Rydberg blockade on a 30-site patch of the triangular lattice, at detuning Δ = 6

30 atoms sit on a triangular grid of spacing 1 (dots are empty):
   .   .   .   1   .
 .   2   .   3   4   .
   5   6   7   8   9
10  11  12  13  14  15
  16  17  18  19  20
 .  21  22  23  24   .
  25  26  27   .   .
28  29  30   .   .   .
A radius of 1.3 blockades 67 pairs. No such pair may be doubly excited. In units of half the Rabi frequency, H = −Σ σˣᵢ − Δk on the allowed configurations, where k counts excited atoms and Δ = 6. Bound the lowest energy E₀.

Bounds, including those on Hψ/ψ, ⟨k⟩ and the cliques' levels, are rounded outwards (lower ones down, upper ones up). Widths come from the printed bounds.

Keeping the blockade only inside the cliques {1,3,4}, {2,5,6}, {7,8,13}, {9,14,15}, {10,11,16}, {12,17,18}, {19,20,24}, {21,25,26}, {22,23,27}, {28}, {29,30} enlarges the space, which can only lower the energy. Each clique is then a superatom whose drive grows as √size, with lowest level −(6 + √(36 + 4×3))/2 > −6.465, −(6 + √(36 + 4×2))/2 > −6.317 and −(6 + √(36 + 4×1))/2 > −6.163, so E₀ ≥ −9×6.465 − 6.317 − 6.163 = −70.665.

Off-diagonal elements are ≤ 0, so E₀ ≥ min Hψ/ψ for any ψ > 0 (Barta). The N(k) configurations with k excitations leave at most F(k) atoms free to be excited. Take ψ = 2.1ᵏ. Then Hψ/ψ (last column) is lowest for an excited set that leaves the most free:
k | N | such a set | its free atoms | F | −k/2.1 − 6k − 2.1F ≥
0 | 1 | {} | {1…30} | 30 | −63
1 | 30 | {1} | {2,5…30} | 27 | −63.18
2 | 368 | {1,2} | {7…30} | 24 | −63.36
3 | 2405 | {1,2,10} | {7,8,9,12,13,14,15,17…30} | 21 | −63.53
4 | 9155 | {1,2,10,28} | {7,8,9,12,13,14,15,17…24,26,27,30} | 18 | −63.71
5 | 20,887 | {1,2,10,28,30} | {7,8,9,12,13,14,15,17…24} | 15 | −63.89
6 | 28,388 | {1,2,10,21,28,30} | {7,8,9,12,13,14,15,18,19,20,23,24} | 12 | −64.06
7 | 22,138 | {1,2,7,9,10,20,28} | {17,18,21,22,23,26,27,30} | 8 | −62.14
8 | 9126 | {1,2,7,9,10,17,20,23} | {25,26,28,29,30} | 5 | −62.31
9 | 1675 | {1,2,7,10,18,21,24,27,28} | {9,14,15} | 3 | −64.59
10 | 90 | {1,2,7,9,10,17,20,23,25,30} | {} | 0 | −64.77
So this ψ gives E₀ ≥ −64.77. From above, ψ = 10.2ᵏ weights the rows by N×104.04ᵏ, mostly k = 9 (15.1%) and k = 10 (84.1%). The unrounded weights give ⟨k⟩ ≥ 9.833, so E₀ ≤ −(6 + 2/10.2)⟨k⟩ ≤ −60.92.

Now let ψ be any function of k. Barta gives E₀ ≥ −64.36 if every ratio r(k) = ψ(k+1)/ψ(k) has F(k)r(k) ≤ 64.36 − 6k − k/r(k−1). Rounding each down:
  r(0) = 64.36/30 → 2.145
  r(1) = (64.36 − 6 − 1/2.145)/27 → 2.144
  r(2) = (64.36 − 12 − 2/2.144)/24 → 2.142
  r(3) = (64.36 − 18 − 3/2.142)/21 → 2.14
  r(4) = (64.36 − 24 − 4/2.14)/18 → 2.138
  r(5) = (64.36 − 30 − 5/2.138)/15 → 2.134
  r(6) = (64.36 − 36 − 6/2.134)/12 → 2.129
  r(7) = (64.36 − 42 − 7/2.129)/8 → 2.384
  r(8) = (64.36 − 48 − 8/2.384)/5 → 2.6
  r(9) = (64.36 − 54 − 9/2.6)/3 → 2.299
and finally 64.36 − 60 − 10/2.299 ≈ 0.010 ≥ 0. This is a tridiagonal eigenproblem with squared off-diagonals (k+1)F(k) = 30, 54, 72, 84, 90, 90, 84, 64, 45, 30. Rayleigh's upper bound replaces F(k) by its mean (k+1)N(k+1)/N(k), giving 30, 2²×368/30 ≈ 49.1, 3²×2405/368 ≈ 58.8, 4²×9155/2405 ≈ 60.9, 5²×20887/9155 ≈ 57.0, 6²×28388/20887 ≈ 48.9, 7²×22138/28388 ≈ 38.2, 8²×9126/22138 ≈ 26.4, 9²×1675/9126 ≈ 14.9, 10²×90/1675 ≈ 5.37.

Barta's and Rayleigh's bounds, each optimized separately, with parameters counted after symmetry and widths relative to the 2.4136 that driving provably gains below −60:
  ψ(k), from the two tridiagonal eigenvalues (10 parameters): [−64.3535, −60.9510], 141%
  a factor per excited atom (30 parameters, 3 s): [−64.6411, −62.3640], 94%
  × a function of k (39 parameters, 3 s): [−63.8621, −62.3641], 62%
  × a factor per free atom (66 parameters, 15 s): [−62.6896, −62.4095], 12%
  eigenvector (all 94,263 configurations, 2 s): [−62.4137, −62.4136]

Eigenvectors also give E₀ ≥ −60.0101 at Δ = 5.75 and −64.8241 at 6.25. By concavity in Δ, the ground state's ⟨k⟩ lies between 4(62.4136 − 60.0101) = 9.614 and 4(64.8241 − 62.4136) = 9.642. So a measurement finds one of the 90 maximum independent sets with probability ≥ ⟨k⟩ − 9 ≥ 0.614 (numerically 0.68).